Do 5pσ and 5gσ cross in SN²²⁺?

An electron in ℝ³ has H = −½Δ − 16/r_A − 7/r_B in atomic units, with A and B fixed R apart. In ξ = (r_A+r_B)/R and η = (r_B−r_A)/R, the level 5pσ has axial angular momentum m = 0, 3 nodes in ξ and one node in η, and 5gσ has m = 0, no node in ξ and 4 nodes in η (the names are those of the united atom). Are their energies E(R) ever equal?

Bounds are rounded outwards (lower ones down, upper ones up). The column "apart by at least" and the percentage come from the printed bounds.

5pσ starts from charge 23's 5p as −529/50 − 63.20R². 4sσ and 5pσ never cross, so at large R they end at −8 (n = 4 on A) and −128/25 (n = 5 on A), 5pσ with parabolic numbers n₁ = 3, n₂ = 1. There it is about −128/25 − 7/R + 105/(16R²).
5gσ starts from charge 23's 5g as −529/50 − 1.368R². 1sσ, 2pσ, 3dσ, 4fσ and 5gσ never cross, so at large R they end at −128 (n = 1 on A), −32 (n = 2 on A), −49/2 (n = 1 on B), −128/9 (n = 3 on A) and −8 (n = 4 on A), 5gσ with parabolic numbers n₁ = 0, n₂ = 3. There it is about −8 − 7/R − 63/(8R²).
These series put 5pσ lower at small R and 5gσ lower at large R.

With E = −2p²/R², 2r_Ar_B(H−E) is the sum of X = −∂(ξ²−1)∂ + p²(ξ²−1) − 23Rξ on ξ > 1 and Y = −∂(1−η²)∂ + p²(1−η²) − 9Rη on |η| < 1. 5pσ pairs X's fourth eigenvalue α with Y's second β, and 5gσ the lowest with the fifth. As α + β grows with p and vanishes at the level, a level is above a trial energy exactly when its α + β > 0 there. On Laguerre and Legendre series, X and Y are diagonal plus a sum of squares. Dropping the squares beyond a cut gives exact floors under α and β, and zeroing the coefficients beyond it gives ceilings.
At R = 0.25 and p = 0.58, 5pσ has α ≤ −2.63 and β ≤ 2.52, so α + β ≤ −0.11; 5gσ has α ≥ −20.0 and β ≥ 20.1, so α + β ≥ 0.1. So 5pσ < −2(0.58/0.25)² < 5gσ.
At R = 0.4 and p = 0.92, 5pσ has α ≥ −2.6 and β ≥ 3.0, so α + β ≥ 0.4; 5gσ has α ≤ −20.9 and β ≤ 20.6, so α + β ≤ −0.3. So 5gσ < −2(0.92/0.4)² < 5pσ.
Hence they cross between 0.25 and 0.4. At 0.4, cuts at N Laguerre and L Legendre terms give:
N | L | 5gσ | 5pσ | apart by at least | time
5 | 6 | [−11.0, −10.8] | [−12.8, −10.2] | overlap | 10 ms
6 | 6 | [−11.0, −10.8] | [−11.3, −10.2] | overlap | 10 ms
7 | 6 | [−10.98, −10.80] | [−10.26, −10.25] | 0.54 | 10 ms

Bisecting [0.25, 0.4], with cuts that enclose each level to 1/30 of their difference before rounding:
R | 5pσ | 5gσ | lower | N, L (each the larger of the two levels')
0.3 | [−10.675, −10.674] | [−10.708, −10.707] | 5gσ | 9, 8
0.28 | [−10.759, −10.758] | [−10.692, −10.690] | 5pσ | 9, 7
0.29 | [−10.718, −10.716] | [−10.699, −10.698] | 5pσ | 9, 8
0.295 | [−10.6957, −10.6956] | [−10.7030, −10.7029] | 5gσ | 9, 8
0.292 | [−10.7083, −10.7082] | [−10.7004, −10.7003] | 5pσ | 9, 8
0.294 | [−10.6999, −10.6998] | [−10.7021, −10.7020] | 5gσ | 9, 8
0.293 | [−10.7041, −10.7040] | [−10.7013, −10.7012] | 5pσ | 9, 8
0.2935 | [−10.70198, −10.70197] | [−10.70164, −10.70163] | 5pσ | 9, 9
A crossing lies in [0.2935, 0.294], a range of 0.17%. The product RE falls as R grows, by the virial theorem, so the energy there is between 0.294×(−10.7)/0.2935 ≥ −10.719 and 0.2935×(−10.701)/0.294 ≤ −10.682, using long cuts for 5pσ's floor at 0.294 and its ceiling at 0.2935.

There, uncertified, 5pσ has kinetic energy 9.47, ⟨ξ⟩ = 3.76 and ⟨η⟩ = −0.22 in its eigenfunctions of X and Y, and 5gσ has 10.95, 6.57 and −0.03, so the slopes differ by 1.48/0.294 ≈ 5.0. Both have m = 0, yet the non-crossing rule fails, because α is a further conserved quantity: about −2.67 for 5pσ and −20.3 for 5gσ.

Since RE falls, on a stretch [x, y] the difference 5pσ − 5gσ is at least (y × 5pσ's floor at y − x × 5gσ's ceiling at x)/y:
on [0.69, 0.8], (0.69×11.3 − 0.8×9)/0.8 ≥ 0.746;
on [0.603, 0.69], (0.603×11.1 − 0.69×9.3)/0.69 ≥ 0.400;
on [0.541, 0.603], (0.541×11 − 0.603×9.6)/0.603 ≥ 0.268;
on [0.495, 0.541], (0.495×10.9 − 0.541×9.8)/0.541 ≥ 0.173;
on [0.46, 0.495], (0.46×10.8 − 0.495×9.9)/0.495 ≥ 0.136;
on [0.433, 0.46], (0.433×10.85 − 0.46×10.02)/0.46 ≥ 0.193;
on [0.411, 0.433], (0.411×10.82 − 0.433×10.13)/0.433 ≥ 0.140;
on [0.4, 0.411], (0.4×10.81 − 0.411×10.21)/0.411 ≥ 0.310.
That excludes a crossing from 0.4 to 0.8.